Anticommuting sets for the Ising model in a tilted field on a triangle

Each site has a spin ½ with Pauli matrices X, Y, Z, and a string is a product of these. Enclose the lowest eigenvalue E₀ of
  (a) H = 3Z₁Z₂ + 3Z₁Z₃ + 3Z₂Z₃ − 4X₁ − 4X₂ − 4X₃ − Z₁ − Z₂ − Z₃
  (b) H = −Z₁Z₂ − Z₁Z₃ − Z₂Z₃ − 5X₁ − 5X₂ − 5X₃ − 2Z₁ − 2Z₂ − 2Z₃

Bounds are rounded outwards (lower ones down, upper ones up). Percentages come from the rounded numbers as printed.

(a) Giving each term its own lowest eigenvalue, E₀ ≥ −24. These terms anticommute:
  Z₁Z₂ with X₁, X₂
  Z₁Z₃ with X₁, X₃
  Z₂Z₃ with X₂, X₃
  X₁ with Z₁
  X₂ with Z₂
  X₃ with Z₃
A sum Σ aP of mutually anticommuting strings squares to Σ a², so it is at least −√(Σ a²). Splitting the terms into such groups,
  −4X₁ + 3Z₁Z₂ ≥ −√(16 + 9) = −5
  −4X₂ + 3Z₂Z₃ ≥ −√(16 + 9) = −5
  −4X₃ + 3Z₁Z₃ ≥ −√(16 + 9) = −5
  −Z₁ − Z₂ − Z₃ ≥ −3 (term by term)
and E₀ ≥ −18.

Putting a = ⟨P⟩ gives Σ⟨P⟩² ≤ 1 on any such set. These inequalities can be added with weights, even where the sets overlap. The weighted sets
  1 × {X₁, Z₁}
  1 × {X₂, Z₂}
  3 × {Z₁Z₂, X₁}
  1 × {X₃, Z₃}
  3 × {Z₁Z₃, X₃}
  3 × {Z₂Z₃, X₂}
add up to 3⟨Z₁Z₂⟩² + 3⟨Z₁Z₃⟩² + 3⟨Z₂Z₃⟩² + 4⟨X₁⟩² + 4⟨X₂⟩² + 4⟨X₃⟩² + ⟨Z₁⟩² + ⟨Z₂⟩² + ⟨Z₃⟩² ≤ 12. By Cauchy–Schwarz, with each squared coupling divided by its coefficient in that sum,
  ⟨H⟩² ≤ 12·(9/3 + 9/3 + 9/3 + 16/4 + 16/4 + 16/4 + 1 + 1 + 1) = 288,
so E₀ ≥ −12√2 ≥ −16.9706.

For an upper bound, take the state (unnormalized, with Z = 1 on ↑):
  3|↑↑↑⟩ + 5|↑↑↓⟩ + 5|↑↓↑⟩ + 4|↑↓↓⟩ + 5|↓↑↑⟩ + 4|↓↑↓⟩ + 4|↓↓↑⟩ + 2|↓↓↓⟩ on sites 1, 2 and 3, with ⟨X₁⟩ = ⟨X₂⟩ = ⟨X₃⟩ = 63/68, ⟨Z₁⟩ = ⟨Z₂⟩ = ⟨Z₃⟩ = 7/68, ⟨Z₁Z₂⟩ = ⟨Z₁Z₃⟩ = ⟨Z₂Z₃⟩ = −7/34
This gives ⟨H⟩ = 3·(−7/34) + 3·(−7/34) + 3·(−7/34) − 4·(63/68) − 4·(63/68) − 4·(63/68) − 7/68 − 7/68 − 7/68 = −903/68 ≤ −13.2794.

Hence −16.9706 ≤ E₀ ≤ −13.2794, a gap of 28% of the trial energy's depth below the spectrum's mean (at 0). Numerically (uncertified) E₀ ≈ −13.2966, so the lower bound has over 99% of the slack. In the numerical ground state the sets have Σ⟨P⟩² ≈ 0.88, 0.88, 0.91, 0.88, 0.91, 0.91. Equality in the bound would need, among other things, ⟨Z₁Z₂⟩ ≈ −0.71, ⟨Z₁Z₃⟩ ≈ −0.71 and ⟨Z₂Z₃⟩ ≈ −0.71, where that state has −0.21, −0.21 and −0.21.

(b) Term by term, E₀ ≥ −24. Grouping the terms,
  −5X₁ − 2Z₁ ≥ −√(25 + 4) = −√29
  −5X₂ − 2Z₂ ≥ −√(25 + 4) = −√29
  −5X₃ − 2Z₃ ≥ −√(25 + 4) = −√29
  −Z₁Z₂ − Z₁Z₃ − Z₂Z₃ ≥ −3 (term by term)
and E₀ ≥ −3 − 3√29 ≥ −19.1555.

The weighted sets
  2 × {X₁, Z₁}
  2 × {X₂, Z₂}
  1 × {Z₁Z₂, X₁}
  2 × {X₃, Z₃}
  1 × {Z₁Z₃, X₃}
  1 × {Z₂Z₃, X₂}
add up to ⟨Z₁Z₂⟩² + ⟨Z₁Z₃⟩² + ⟨Z₂Z₃⟩² + 3⟨X₁⟩² + 3⟨X₂⟩² + 3⟨X₃⟩² + 2⟨Z₁⟩² + 2⟨Z₂⟩² + 2⟨Z₃⟩² ≤ 9. By Cauchy–Schwarz,
  ⟨H⟩² ≤ 9·(1 + 1 + 1 + 25/3 + 25/3 + 25/3 + 4/2 + 4/2 + 4/2) = 306,
so E₀ ≥ −3√34 ≥ −17.4929.

For an upper bound, take these blocks side by side:
  6|↑↑⟩ + 3|↑↓⟩ + 3|↓↑⟩ + 2|↓↓⟩ on sites 1 and 3, with ⟨X₁⟩ = ⟨X₃⟩ = 24/29, ⟨Z₁⟩ = ⟨Z₃⟩ = 16/29, ⟨Z₁Z₃⟩ = 11/29
  2|↑⟩ + |↓⟩ on site 2, with ⟨X₂⟩ = 4/5, ⟨Z₂⟩ = 3/5
A term's mean is the product of its parts' means in the blocks. This gives ⟨H⟩ = −(16/29)·(3/5) − 11/29 − (3/5)·(16/29) − 5·(24/29) − 5·(4/5) − 5·(24/29) − 2·(16/29) − 2·(3/5) − 2·(16/29) = −485/29 ≤ −16.7241.

Hence −17.4929 ≤ E₀ ≤ −16.7241, a gap of 4.6% of the trial energy's depth below the spectrum's mean (at 0). Numerically E₀ ≈ −16.8225, so the lower bound has 87% of the slack. In the ground state the sets have Σ⟨P⟩² ≈ 0.99, 0.99, 0.83, 0.99, 0.83, 0.83. Equality in the bound would need, among other things, ⟨Z₁Z₂⟩ ≈ 0.51, ⟨Z₁Z₃⟩ ≈ 0.51 and ⟨Z₂Z₃⟩ ≈ 0.51, where that state has 0.31, 0.31 and 0.31.